Casimir inequalities for a spin-(3/2, 3/2, ½) Heisenberg strip with three sites, three triangles and three squares per cell

Each cell n ∈ ℤ has spins aₙ, bₙ and cₙ of lengths 3/2, 3/2 and ½ (ħ = 1), and

H = Σₙ [aₙ·bₙ + aₙ·cₙ + bₙ·cₙ + aₙ·bₙ₊₁ + 2 (bₙ·aₙ₊₁ + bₙ·cₙ₊₁ + cₙ·aₙ₊₁)].

Bound the ground-state energy per cell, e, in exact rationals by adding angular momenta.

Bounds and percentage ranges are rounded outwards (lower ends down, upper ends up), but a fraction's decimal after ≈ is rounded to the nearest. The gap and percentages come from the printed bounds.

Averaged over n, let x = ⟨aₙ·bₙ⟩, y = ⟨aₙ·cₙ + bₙ·cₙ⟩/2, z = ⟨aₙ·bₙ₊₁⟩, u = ⟨bₙ·aₙ₊₁⟩ and v = ⟨bₙ·cₙ₊₁ + cₙ·aₙ₊₁⟩/2, so that e = x + 2y + z + 2u + 4v. A block here is two groups of spins, with one coupling inside each and one between them. The pairs in a group of total length A add up to [A(A + 1) − Σs(s + 1)]/2, and groups of lengths A ≥ B have a scalar product in [−B(A + 1), AB]. A block's lowest level, averaged over its images under the lattice's symmetries, is a linear inequality on the means, and a linear program combines these.

Single bonds give x ≥ −15/4, y ≥ −5/4, z ≥ −15/4, u ≥ −15/4 and v ≥ −5/4, so e ≥ −15/4 − 5/2 − 15/4 − 15/2 − 5 = −45/2 = −22.5.

Blocks of three spins:
- a₁·(b₁ + b₂) ≥ −3/2×(3 + 1), so x + z ≥ −6 (the last optimum had −15/2).
- (b₁ + c₁ + a₂)² ≥ 3/4 (spin ½ or more) puts its three pairs' sum at or above (3/4 − 2×15/4 − 3/4)/2, so y + u + v ≥ −15/4 (was −25/4).
- c₂·(b₁ + a₃) ≥ −½×(3 + 1), so v ≥ −1 (was −5/4).
Then e = (x + z) + 2(y + u + v) + 2v ≥ −6 − 15/2 − 2 = −31/2 = −15.5. An optimal point is x = −11/4, y = 0, z = −13/4, u = −11/4, v = −1.

Blocks of up to four spins:
- b₂·(a₁ + a₂ + a₃) ≥ −3/2×(9/2 + 1), so x + z + u ≥ −33/4 (was −35/4).
- With b₁ + a₂ of length 0, 1, 2 or 3, 4 c₁·(b₁ + a₂) + b₁·a₂ is at least 0 − 15/4 = −15/4, −4 − 11/4 = −27/4, −6 − 3/4 = −27/4 or −8 + 9/4 = −23/4, so 4y + u + 4v ≥ −27/4.
Then e = (x + z + u) + (2/3)(y + u + v) + (1/3)(4y + u + 4v) + 2v ≥ −33/4 − 5/2 − 9/4 − 2 = −15. An optimal point is x = −5/2, y = 0, z = −3, u = −11/4, v = −1.

Blocks of five spins:
- a₂·(b₁ + c₁ + b₂ + b₃) ≥ −3/2×(5 + 1), so x + z + u + v ≥ −9 (was −37/4).
Then e = (x + z + u + v) + (2/3)(y + u + v) + (1/3)(4y + u + 4v) + v ≥ −9 − 5/2 − 9/4 − 1 = −59/4 = −14.75. An optimal point is x = −9/4, y = 0, z = −3, u = −11/4, v = −1. Such blocks of six gain nothing in x, y, z, u and v alone.

Bring in the uncoupled p = ⟨aₙ·aₙ₊₁ + bₙ·bₙ₊₁⟩/2 and q = ⟨bₙ·aₙ₊₂⟩, which must cancel in the end:
- With b₁ + a₂ + b₂ + a₃ of length 0, 1, 2, 3, 4, 5 or 6, 4 c₂·(b₁ + a₂ + b₂ + a₃) + b₁·a₂ + b₁·b₂ + b₁·a₃ + a₂·b₂ + a₂·a₃ + b₂·a₃ is at least −15/2, −21/2, −21/2, −19/2, −15/2, −9/2 or −1/2, so x + 8y + 2u + 8v + 2p + q ≥ −21/2.
- With b₁ + a₂ + b₂ + a₃ of length 0, 1, 2, 3, 4, 5 or 6, 6 c₂·(b₁ + a₂ + b₂ + a₃) + b₁·a₂ + b₁·b₂ + b₁·a₃ + a₂·b₂ + a₂·a₃ + b₂·a₃ is at least −15/2, −25/2, −27/2, −27/2, −25/2, −21/2 or −15/2, so x + 12y + 2u + 12v + 2p + q ≥ −27/2.
- With c₁ + a₂ of length 1 or 2, −4 a₁·(c₁ + a₂) + 3 c₁·a₂ is at least −6 − 15/4 = −39/4 or −12 + 9/4 = −39/4, so −4y + 3v − 4p ≥ −39/4.
- a₂·(b₁ + c₁ + b₃) ≥ −3/2×(7/2 + 1), so z + u + v ≥ −27/4.
- With b₁ + a₂ of length 0, 1, 2 or 3, −2 a₃·(b₁ + a₂) + 3 b₁·a₂ is at least 0 − 45/4 = −45/4, −3 − 33/4 = −45/4, −6 − 9/4 = −33/4 or −9 + 27/4 = −9/4, so 3u − 2p − 2q ≥ −45/4.
- With b₁ + a₃ of length 0, 1, 2 or 3, 6 c₂·(b₁ + a₃) + b₁·a₃ is at least 0 − 15/4 = −15/4, −6 − 11/4 = −35/4, −9 − 3/4 = −39/4 or −12 + 9/4 = −39/4, so 12v + q ≥ −39/4.
Then e = (9/38)(x + 8y + 2u + 8v + 2p + q) + (1/38)(x + 12y + 2u + 12v + 2p + q) + (14/19)(x + z + u + v) + (1/19)(−4y + 3v − 4p) + (5/19)(z + u + v) + (3/19)(3u − 2p − 2q) + (1/19)(12v + q) ≥ −189/76 − 27/76 − 126/19 − 39/76 − 135/76 − 135/76 − 39/76 = −267/19 ≈ −14.0526. An optimal point is x = −9/4, y = 9/266, z = −243/76, u = −1473/532, v = −417/532, p = 69/38, q = −183/532.

Bring in the uncoupled r = ⟨aₙ·aₙ₊₂ + bₙ·bₙ₊₂⟩/2, which must cancel in the end:
- With a₁ + a₂ + a₃ of length ½, 3/2, 5/2, 7/2 or 9/2, 3 b₂·(a₁ + a₂ + a₃) + a₁·a₂ + a₁·a₃ + a₂·a₃ is at least −9, −15, −17, −18 or −18, so 3x + 3z + 3u + 2p + r ≥ −18.
- With a₁ + b₁ + a₂ of length ½, 3/2, 5/2, 7/2 or 9/2, −5 a₃·(a₁ + b₁ + a₂) + 3 (a₁·b₁ + a₁·a₂ + b₁·a₂) is at least −39/2, −45/2, −45/2, −39/2 or −27/2, so 3x + 3u − 2p − 5q − 5r ≥ −45/2.
- With b₁ + c₂ and a₂ + a₃ of lengths (1, 0), (1, 1), (1, 2), (1, 3), (2, 0), (2, 1), (2, 2) or (2, 3), 3 (b₁ + c₂)·(a₂ + a₃) + 6 b₁·c₂ + a₂·a₃ is at least −45/4, −65/4, −69/4, −69/4, 3/4, −29/4, −57/4 or −69/4, so 3y + 3u + 9v + p + 3q ≥ −69/4.
- With a₁ + a₃ of length 0, 1, 2 or 3, 2 b₂·(a₁ + a₃) + a₁·a₃ is at least 0 − 15/4 = −15/4, −5 − 11/4 = −31/4, −9 − 3/4 = −39/4 or −12 + 9/4 = −39/4, so 2z + 2u + r ≥ −39/4.
- With b₁ + a₃ of length 0, 1, 2 or 3, 4 c₂·(b₁ + a₃) + b₁·a₃ is at least 0 − 15/4 = −15/4, −4 − 11/4 = −27/4, −6 − 3/4 = −27/4 or −8 + 9/4 = −23/4, so 8v + q ≥ −27/4.
Then e = (2969/8735)(x + 8y + 2u + 8v + 2p + q) + (233/1747)(3x + 3z + 3u + 2p + r) + (757/8735)(3x + 3u − 2p − 5q − 5r) + (364/8735)(y + u + v) + (54/8735)(3y + 3u + 9v + p + 3q) + (1702/8735)(−4y + 3v − 4p) + (524/1747)(2z + 2u + r) + (654/8735)(8v + q) ≥ −62349/17470 − 4194/1747 − 6813/3494 − 273/1747 − 1863/17470 − 33189/17470 − 5109/1747 − 8829/17470 = −47211/3494 ≈ −13.5120.

All two-group blocks of up to six among nine consecutive spins (ordered a₁, b₁, c₁, a₂, …), with 17 unknowns, give e ≥ −13.1951 from 15 inequalities, a separate certificate that is not printed. The uncoupled p, q and r were picked with hindsight, by trying subsets of the means in this program's certificate.

From above, take products of blocks in which two groups at full length are coupled to their least total spin. The projection theorem gives the moments, and a bond between blocks has their product. Periods of 1, 2 and 3 cells were searched.
- Single spins, repeated every cell: point a₁, c₁ up and b₁ down. Then x = −9/4, y = (−3/4 + 3/4)/2 = 0, z = −9/4, u = −9/4 and v = (3/4 − 3/4)/2 = 0, so e ≤ −9.
- Pairs, repeated every two cells: couple b₁ with c₂ to total spin 1, pointing down, so that ⟨b₁·c₂⟩ = −5/4, ⟨bᶻ₁⟩ = −5/4 and ⟨cᶻ₂⟩ = 1/4; likewise a₂ with c₁, pointing up; point a₁ up and b₂ down. Then x = −15/8, y = (2×5/16 − 2×3/8)/4 = −1/32, z = (−9/4 − 25/16)/2 = −61/32, u = (−25/16 − 9/4)/2 = −61/32 and v = (−2×5/4 + 2×3/8)/4 = −7/16, so e ≤ −301/32 ≈ −9.4063.
- Up to four spins, repeated every two cells: couple a₁ + a₂ (spin 3) with c₁ to total spin 5/2, pointing up, so that, for example, ⟨a₁·c₁⟩ = −1, ⟨aᶻ₁⟩ = 10/7 and ⟨cᶻ₁⟩ = −5/14; likewise b₁ + b₂ with c₂, pointing down. Then x = −100/49, y = (2×25/49 − 2×1)/4 = −12/49, z = −100/49, u = −100/49 and v = (−2×1 + 2×25/49)/4 = −12/49, so e ≤ −472/49 ≈ −9.6327.

Numerically, locally translation-invariant density matrices on 7 spins certify e ≥ −12.467 (1 s for the best cluster tried), and a matrix-product state of bond dimension 32 certifies e ≤ −11.630 (6 s). The gap between the rational bounds −13.1951 (from all two-group blocks) and −472/49 is 3.56, about 31% of |e| ≈ 11.630. By the numerical bounds, the rational lower bound's own error is 20 to 44% of that gap.

The matrix-product state has x = −2.436, y = −0.067, z = −2.177, u = −2.468, v = −0.487, p = 1.856, q = −1.103 and r = 1.249 (uncertified). Its excess over −47211/3494, which includes its own error, is the sum of each inequality's slack times its multiplier:

inequality | slack | multiplier | product
x + 8y + 2u + 8v + 2p + q ≥ −21/2 | 1.305 | 2969/8735 | 0.444
3x + 3z + 3u + 2p + r ≥ −18 | 1.718 | 233/1747 | 0.229
3x + 3u − 2p − 5q − 5r ≥ −45/2 | 3.346 | 757/8735 | 0.290
y + u + v ≥ −15/4 | 0.728 | 364/8735 | 0.030
3y + 3u + 9v + p + 3q ≥ −69/4 | 3.809 | 54/8735 | 0.024
−4y + 3v − 4p ≥ −39/4 | 1.133 | 1702/8735 | 0.221
2z + 2u + r ≥ −39/4 | 1.709 | 524/1747 | 0.513
8v + q ≥ −27/4 | 1.751 | 654/8735 | 0.131

These products, from the rounded means, add up to 1.882.

With coupling J on the u and v bonds, e = x + 2y + z + Ju + 2Jv. Keep to coupled pairs. Other blocks then matter too:
- With a₁ + b₁ of length 0, 1, 2 or 3, 4 c₁·(a₁ + b₁) + a₁·b₁ is at least 0 − 15/4 = −15/4, −4 − 11/4 = −27/4, −6 − 3/4 = −27/4 or −8 + 9/4 = −23/4, so x + 8y ≥ −27/4.
- With b₁ + c₁ of length 1 or 2, (a₁ + a₂)·(b₁ + c₁) + 2 b₁·c₁ is at least −4 − 5/2 = −13/2 or −8 + 3/2 = −13/2, so x + 3y + u + v ≥ −13/2.
- With a₁ + b₁ of length 0, 1, 2 or 3, −4 c₁·(a₁ + b₁) + a₁·b₁ is at least 0 − 15/4 = −15/4, −2 − 11/4 = −19/4, −4 − 3/4 = −19/4 or −6 + 9/4 = −15/4, so x − 8y ≥ −19/4.

J | optimal x, y, z, u, v | e ≥
0 to 3/5 | −9/4, −9/16, −15/4, −23/12, −31/48 | −57/8 − (77/24)J
3/5 to 1 | −9/4, −7/16, −15/4, −9/4, −11/16 | −55/8 − (29/8)J
1 to 3/2 | −9/4, −3/8, −15/4, −9/4, −3/4 | −27/4 − (15/4)J
3/2 to 3 | −9/4, 0, −3, −11/4, −1 | −21/4 − (19/4)J
3 to 4 | −9/4, 5/16, −43/16, −49/16, −1 | −69/16 − (81/16)J